Onsager's bound for 48 line charges in a round harmonic trap

48 classical line charges (or point vortices) move in a plane: 20 of kind A (charge q = 1, stiffness s = 1), 8 of kind B (charge q = 1, stiffness s = 2) and 20 of kind C (charge q = 1, stiffness s = 3). A pair at distance r has the energy −qq′ ln r, and the trap gives each particle qsρ²/2, where ρ is its distance from the centre. A charge 10 of the same sign is fixed at the centre. Enclose the lowest energy E₀.

Bounds are rounded outwards (lower ones down, upper ones up). Percentage gaps come from the printed bounds.

Onsager's idea is to smear each charge over a disc of radius a. By Newton's theorem that can only lower the repulsions, and it adds the self-energy q²(1/8 − ½ ln a). The result is a charged fluid, whose energy is convex in its density, so it can't lie below the fluid's equilibrium.

The fluid. A layer that encloses the charge y balances at ρ² = y/s, and adds (y/2)(1 − ln(y/s)) per unit charge, whose integral is y²(3/8 − ¼ ln(y/s)). Stiffer kinds lie inside, with empty gaps between them.
kind | y | ρ | energy
C | 10 to 30 | 1.826 to 3.162 | −187.982
B | 30 to 38 | 3.873 to 4.359 | −249.631
A | 38 to 58 | 6.164 to 7.616 | −1381.664
The total is −1819.277.

Smearing also raises a particle's trap energy by (1/4)qsa². The two costs are least at a² = q/s, when the disc has the fluid's density, and then total q²(3/8 − ½ ln a). The table uses the unrounded a.
kind | a | cost each | cost in all
A | 1 | 0.375 | 7.500
B | 0.7071 | 0.54829 | 4.386
C | 0.5774 | 0.64965 | 12.993
Subtracting 24.879 gives E₀ ≥ −1844.16.

The best of 300 numerical descents gives −1844.16 ≤ E₀ ≤ −1841.32. Its particles lie at these ρ:
kind | fluid | crystal | 2a | median distance to the nearest particle of any kind
A | 6.16–7.62 | 20 at 6.85–6.91 | 2.00 | 2.15
B | 3.87–4.36 | 8 at 4.07–4.09 | 1.41 | 1.57
C | 1.83–3.16 | 9 at 2.16–2.36, 11 at 2.67–2.88 | 1.15 | 0.92

Overlapping discs account for 2.4% of the gap (uncertified, from unrounded values): 20 CC pairs within 1.15, the closest at 0.90. The rest is the smeared crystal's energy above the fluid's. Relative to Σq² = 48, the gap is 5.9%. Other shapes, each at its best size, do no better:
smearing | lower bound | gap
hollow rings | −1846.48 | 11%
Gaussian clouds | −1845.09 | 7.9%
discs of one radius, 0.707 | −1845.60 | 8.9%